Casimir bounds for Fe₆Ni₃ as a triangle of triangles

Sites 1, 3, 4, 6, 7, 9 are Fe³⁺ (s = 5/2); sites 2, 5, 8 are Ni²⁺ (s = 1). H = Σ J Sᵢ·Sⱼ over 12 bonds (model values, cm⁻¹):
J = 40 on 2–3, 5–6, 8–9
J = 20 on 1–2, 1–3, 4–5, 4–6, 7–8, 7–9
J = 10 on 1–9, 3–4, 6–7
Bound E₀, the lowest of its 1,259,712 energies, by splitting H into solvable pieces.

Bounds are rounded outwards (lower ones down, upper ones up). Gaps, the slack and its shares come from the printed numbers.

If H is a sum of pieces, E₀ is at least the sum of their lowest eigenvalues. S(A) sums the spins on the sites A, so S(A)² = Σ s(s+1) + 2Σ Sᵢ·Sⱼ. Two such spins of sizes a and b, coupled to c (written a ⊗ b → c), have S(A)·S(B) = [c(c+1) − a(a+1) − b(b+1)]/2. Images are under the 3 symmetries generated by (1 4 7)(2 5 8)(3 6 9).

Minimizing each bond, E₀ ≥ −3×20×1×(5/2 + 1) − 3×20×(5/2)×(5/2 + 1) − 3×10×(5/2)×(5/2 + 1) − 3×40×1×(5/2 + 1) = −1417.5. That would need S₁·S(2,3,9) = −3.5 − 2×8.75 = −21, below its minimum −17.5.

A star is a site with some of its neighbours. A linear program shares the couplings among stars:
  10 S₃·S(1,2,4) ≥ −10×(5/2)×(6 + 1) = −175; likewise S₆·S(4,5,7) and S₉·S(1,7,8)
  20 S₂·S(1,3) ≥ −20×1×(5 + 1) = −120; likewise S₅·S(4,6) and S₈·S(7,9)
  10 S₃·S(1,2) ≥ −10×(5/2)×(7/2 + 1) = −112.5; likewise S₆·S(4,5) and S₉·S(7,8)
Pairs in several pieces get their full J: 2×10 = 20 on 1–3; 20 + 2×10 = 40 on 2–3 (and pairs equivalent by symmetry). So E₀ ≥ −3×175 − 3×120 − 3×112.5 = −1222.5. No weights do better: ⟨Sᵢ·Sⱼ⟩ = −2.5 on 1–2, 4–5, 7–8; −7.75 on 1–3, 4–6, 7–9; −6.25 on 1–9, 3–4, 6–7; −3.5 on 2–3, 5–6, 8–9 obeys all such inequalities at this energy. But it makes S(1,2,3)² = 19.5 + 2×(−2.5 − 7.75 − 3.5) = −8, below its minimum 0.

Adding triangles:
  10 S(1,2,3)² ≥ 0; likewise S(4,5,6)² and S(7,8,9)²
  10 S₃·S(2,4) ≥ −10×(5/2)×(7/2 + 1) = −112.5; likewise S₆·S(5,7) and S₉·S(1,8)
  10 S₂·S₃ ≥ −10×1×(5/2 + 1) = −35; likewise S₅·S₆ and S₈·S₉
Pairs in several pieces get their full J: 20 + 2×10 = 40 on 2–3 (and pairs equivalent by symmetry). Subtract the squares' s(s+1) terms, 60×8.75 + 30×2 = 585. So E₀ ≥ −3×112.5 − 3×35 − 585 = −1027.5.

S(A)², S(B)² and S(A)·S(B) commute, so mixed pieces are solvable too, bonded or not:
  10 S(2,3)·S(1,4,8) + 15 S(2,3)² is least at 3/2 ⊗ 6 → 9/2: 10×(−10.5) + 15×3.75 = −48.75 [3 images]
  −10 S₂·S(4,5,6) + 5 S(4,5,6)² is least at 1 ⊗ 1 → 2: −10×1 + 5×2 = 0 [3 images]
Pairs in several pieces get their full J: 2×10 = 20 on 1–2, 1–3; 10 − 10 = 0 on 1–8, 2–5, 2–6; 30 + 10 = 40 on 2–3 (and pairs equivalent by symmetry). Subtract the squares' s(s+1) terms, 60×2 + 75×8.75 = 776.25. So E₀ ≥ −3×48.75 − 776.25 = −922.5.

Any state's mean energy bounds E₀ from above. A collinear state with 3, 6, 9 down frustrates 1–2, 4–5, 7–8 and gives −3×125 − 3×100 − 3×62.5 + 3×50 = −712.5. In a coupled state Sᵢ acts as gᵢS(A) (projection theorem), with g = 1 at first. Joining A to B adds the energy K times the product S(A)·S(B), where K = Σ J gᵢgⱼ over the bonds between them:
  Align S(4,7) to 5: g = 1/2.
  S₈ with S₉, 1 ⊗ 5/2 → 3/2: product (3.75 − 2 − 8.75)/2 = −3.5, K = 40, energy −140; g scales by (2 − 3.5)/3.75 = −2/5 and 7/5.
  S₅ with S₆, 1 ⊗ 5/2 → 3/2: product (3.75 − 2 − 8.75)/2 = −3.5, K = 40, energy −140; g scales by (2 − 3.5)/3.75 = −2/5 and 7/5.
  S(4,7) with S(5,6), 5 ⊗ 3/2 → 7/2: product (15.75 − 30 − 3.75)/2 = −9, K = 20×(−2/5)×(1/2) + 20×(1/2)×(7/5) + 10×(1/2)×(7/5) = 17, energy −153; g scales by (30 − 9)/15.75 = 4/3 and −1/3.
  S₁ with S(4,5,6,7), 5/2 ⊗ 7/2 → 6: product (42 − 8.75 − 15.75)/2 = 8.75, K = 0, energy 0; g scales by (8.75 + 8.75)/42 = 5/12 and 7/12.
  S₂ with S₃, 1 ⊗ 5/2 → 3/2: product (3.75 − 2 − 8.75)/2 = −3.5, K = 40, energy −140; g scales by (2 − 3.5)/3.75 = −2/5 and 7/5.
  S(1,4,5,6,7) with S(8,9), 6 ⊗ 3/2 → 9/2: product (24.75 − 42 − 3.75)/2 = −10.5, K = 10×(5/12)×(7/5) + 20×(−2/5)×(7/18) + 20×(7/18)×(7/5) = 245/18, energy −1715/12; g scales by (42 − 10.5)/24.75 = 14/11 and −3/11.
  S(1,4…9) with S(2,3), 9/2 ⊗ 3/2 → 3: product (12 − 24.75 − 3.75)/2 = −8.25, K = 20×(−2/5)×(35/66) + 20×(35/66)×(7/5) + 10×(49/99)×(7/5) = 1736/99, energy −434/3.
So E₀ ≤ −3×140 − 153 − 1715/12 − 434/3 = −10327/12, with S = 3.

method | certified E₀ | relative gap to −880.44
12 bonds | ≥ −1417.50 | 61%
+ 27 stars | ≥ −1222.50 | 39%
+ 3 triangles | ≥ −1027.50 | 17%
6 pieces as above | ≥ −922.50 | 4.8%
SDP, ⟨O†O⟩ ≥ 0 for O linear in the spins (12 moments, <0.1 s) | ≥ −1038.50 | 18%
SDP, O quadratic (234 moments, 0.2 s) | ≥ −883.32 | 0.33%
collinear | ≤ −712.50 | 19%
coupled | ≤ −860.58 | 2.3%
matrix-product state (80 multiplets kept, S = 3, 2 s) | ≤ −880.44 | 0

Uncertified ⟨Sᵢ·Sⱼ⟩, averaged over images, in the matrix-product state (coupled state in brackets): 2.19 (1.73) on 1–2, −6.89 (−6.05) on 1–3, −6.19 (−6.05) on 1–9, −3.44 (−3.50) on 2–3. The last split's slack, −880.44 + 922.5 = 42.06, divides among its pieces by how far their means in that state (from unrounded correlations) exceed their minima:
piece | mean | minimum | share with images
10 S(2,3)·S(1,4,8) + 15 S(2,3)² | −41.43 | −48.75 | 52%
−10 S₂·S(4,5,6) + 5 S(4,5,6)² | 6.7 | 0 | 48%